A one-dimensional cluster A₂B with contact forces

The real line holds two bosons A of mass 1 and one particle B of mass 5. H = Σpᵢ²/2mᵢ + Σgᵢⱼδ(xᵢ − xⱼ) over three pairs (ħ = 1), where g(AA) = −3 and g(AB) = −1. Is A₂B stable, and where is the bottom E of its spectrum?

Decimal bounds, including those on the margin of stability, are rounded outwards (lower ones down, upper ones up). Percentages come from the printed bounds.

A pair of reduced mass μ has the cusp exp(−κ|x|), with κ = −μg: κ(AA) = 3 × 1/2 = 3/2 and κ(AB) = 1 × 5/6 = 5/6. So A₂ is bound at −½ × 3/2 × 3 = −9/4 and AB is bound at −½ × 5/6 × 1 = −5/12.

Hall–Post: the internal kinetic energy is the sum of the pairs' relative ones with weights (mᵢ + mⱼ)/7, and each weight divides that pair's energy. That gives E ≥ −(9/4)/(2/7) − 2 × (5/12)/(6/7) = −637/72 ≥ −8.8473.

Barta: E is at least the least Hψ/ψ of any positive ψ. The product ψ of the three cusps cancels every δ, and decays in each gap at the rate a = Σκ of the pairs spanning it. With vᵢ = −∂ᵢ ln ψ/mᵢ, the two orderings up to reflection have
ordering | a | v | Hψ/ψ = −Σ½mv² | probability
AAB | 7/3, 5/3 | −7/3, 2/3, 1/3 | −49/18 − 2/9 − 5/18 = −29/9 | 14/19
ABA | 7/3, 7/3 | −7/3, 0, 7/3 | −49/18 − 49/18 = −49/9 | 5/19
The least value, in ABA, proves E ≥ −49/9 ≥ −5.4445. The probabilities go as 1/Πa, halved for ABA with no separate mirror image, and averaging gives E ≤ −217/57 ≤ −3.8070.

The v need not be a gradient. Squaring ∂ᵢ + mᵢvᵢ proves E ≥ −max Σ½mv² whenever the separation speeds of two neighbours, before and after their exchange, add up to at least −2g: 6 for AA and 2 for AB. The optimum rounds to this, with v reversed and negated in mirror images.
ordering | v | Σ½mv²
AAB | −2.59, 0.41, 0.43 | 3.90035
ABA | −1.98, 0, 1.98 | 3.9204
In AAB, for instance, AA has 2 × 3 = 6 and AB has 0.02 + 1.98 = 2 with ABA. Hence E ≥ −3.9204.

For an upper bound, let the rate in a gap depend freely on the two groups that it separates: a = 2.3 for A–AB and 2 for B–A₂.
ordering | probability | v | Σ½mv² | contacts Σga
AAB | 0.6970 | −2.3, 0.3, 0.4 | 3.090 | −6.9 − 2 = −8.9
ABA | 0.3030 | −2.3, 0, 2.3 | 5.290 | −2.3 − 2.3 = −4.6
The unrounded entries give E ≤ −3.8403, and sums of 3, 8 and 24 such functions, with identical particles told apart and then symmetrized, give −3.8527, −3.8715 and −3.8742 (0.65 s).

Against E ≤ −3.8742, relative gaps are 128% for Hall–Post, 41% for Barta and 0.86% for the unrounded v, whose bound is −3.9075 (7 ms). Uncertified, the optimum's multipliers (and the trial state) give probability 0.645 (0.677) to AAB and 0.355 (0.323) to ABA, while ⟨δ⟩ is 1.67 (1.66) for AA and 1.40 (1.39) for AB.

Thresholds are −9/4 for B + A₂ and −5/12 for A + AB. So A₂B is stable, by at least 1.6242 and at most 1.6575, against B + A₂.